Proving the ground-state spin of a linear bridge between formally t₂g² and t₂g³ ions as the hopping varies

The cluster has eight orbitals and nine electrons, with model parameters in eV:
- ion A: orbitals xz, yz and xy at ε = −2.4, with xz raised by 1; U = 4, J = 0.6
- ligand L: orbitals x and y at ε = 0; no interaction
- ion B: orbitals xz, yz and xy at ε = −8.1, with xz raised by 1; U = 4, J = 0.6
Each atom has Σ εᵢnᵢ + U Σ nᵢ↑nᵢ↓, plus Kanamori's (U − 5J/2)nᵢnⱼ − 2J Sᵢ·Sⱼ + J(c†ᵢ↑c†ᵢ↓cⱼ↓cⱼ↑ + h.c.) for each pair of its orbitals. The hopping −t Σσ (c†ᵢσ cⱼσ + h.c.) has t = 0.9 for A(xz)–L(x), A(yz)–L(y), B(xz)–L(x) and B(yz)–L(y).

Let H(λ) be this Hamiltonian with every hopping multiplied by λ. E(S) is the finite model's lowest energy with nine electrons and total spin S. Which spin is lowest at each point of 1.2 ≤ λ ≤ 2.4?

Lower bounds are rounded down, intervals where the spin is proved are rounded inwards, and those that contain a crossing outwards. Percentages come from the printed intervals.

Values on a grid prove nothing in between, but each E is a minimum of functions linear in λ, and so is concave. It therefore lies above the chord through any two lower bounds, between their points, and below the straight line ⟨H(λ)⟩ of any one trial state, whose slope is that state's hopping energy per unit λ. The lower bounds below come from verified Cholesky factorizations (the numbers of multiplets are 2352 for S = 1/2 and 1344 for S = 3/2; 15 s in all), and the lines from the lowest state at each point, rounded upwards.

λ | E(1/2) ≥ | line above E(1/2) | E(3/2) ≥ | line above E(3/2) | other spins ≥
1.2 | −21.2662 | −17.7133 − 2.9606λ | −21.2222 | −17.6612 − 2.9674λ | −20.9912
1.5 | −22.2156 | −17.1948 − 3.3471λ | −22.1861 | −17.0427 − 3.4288λ | −21.7370
1.7 | −22.9054 | −16.8813 − 3.5435λ | −22.8948 | −16.6938 − 3.6475λ | −22.2731
1.73 | −23.0121 | −16.8363 − 3.5697λ | −23.0116 | −15.9028 − 4.109λ | −22.3558
1.8 | −23.2741 | −15.912 − 4.0899λ | −23.3007 | −15.8273 − 4.1518λ | −22.5509
2 | −24.1039 | −15.6944 − 4.2046λ | −24.1422 | −15.6214 − 4.2603λ | −23.1237
2.4 | −25.8233 | −15.3056 − 4.3823λ | −25.8819 | −15.2533 − 4.4285λ | −24.3268

The lines above E(3/2) from λ = 2 and 2.4 meet at λ ≈ 2.18847, at a height of −24.9449. The nearest rival chord, under E(1/2), is at −24.9140 there and clears both ends too, so S = 3/2 on that whole interval. Between λ = 1.8 and 1.73, the chord under E(1/2) minus the line −15.8273 − 4.1518λ above E(3/2) goes from 0.02644 to −0.002186, which gives S = 3/2 from 1.8 down to 1.736. The points were chosen one at a time, each near the middle of a long stretch that was still open. Using every interval's chords and the lines from its two ends, they decide this much:

point added | proved | share of the range left open
1.2 and 2.4 | S = 1/2 on (1.2, 1.24); S = 3/2 on (2.31, 2.4) | 89%
2 | S = 1/2 on (1.2, 1.26); S = 3/2 on (1.95, 2.4) | 58%
1.5 | S = 1/2 on (1.2, 1.55); S = 3/2 on (1.93, 2.4) | 32%
1.8 | S = 1/2 on (1.2, 1.57); S = 3/2 on (1.76, 2.4) | 16%
1.7 | S = 1/2 on (1.2, 1.72); S = 3/2 on (1.744, 2.4) | 2.0%
1.73 | S = 1/2 on (1.2, 1.7305); S = 3/2 on (1.732, 2.4) | 0.13%

The doublet and the quartet cross somewhere in 1.7305 ≤ λ ≤ 1.7320. At λ = 1.73 their lines' slopes are −3.5697 and −4.109, so raising λ favours the quartet.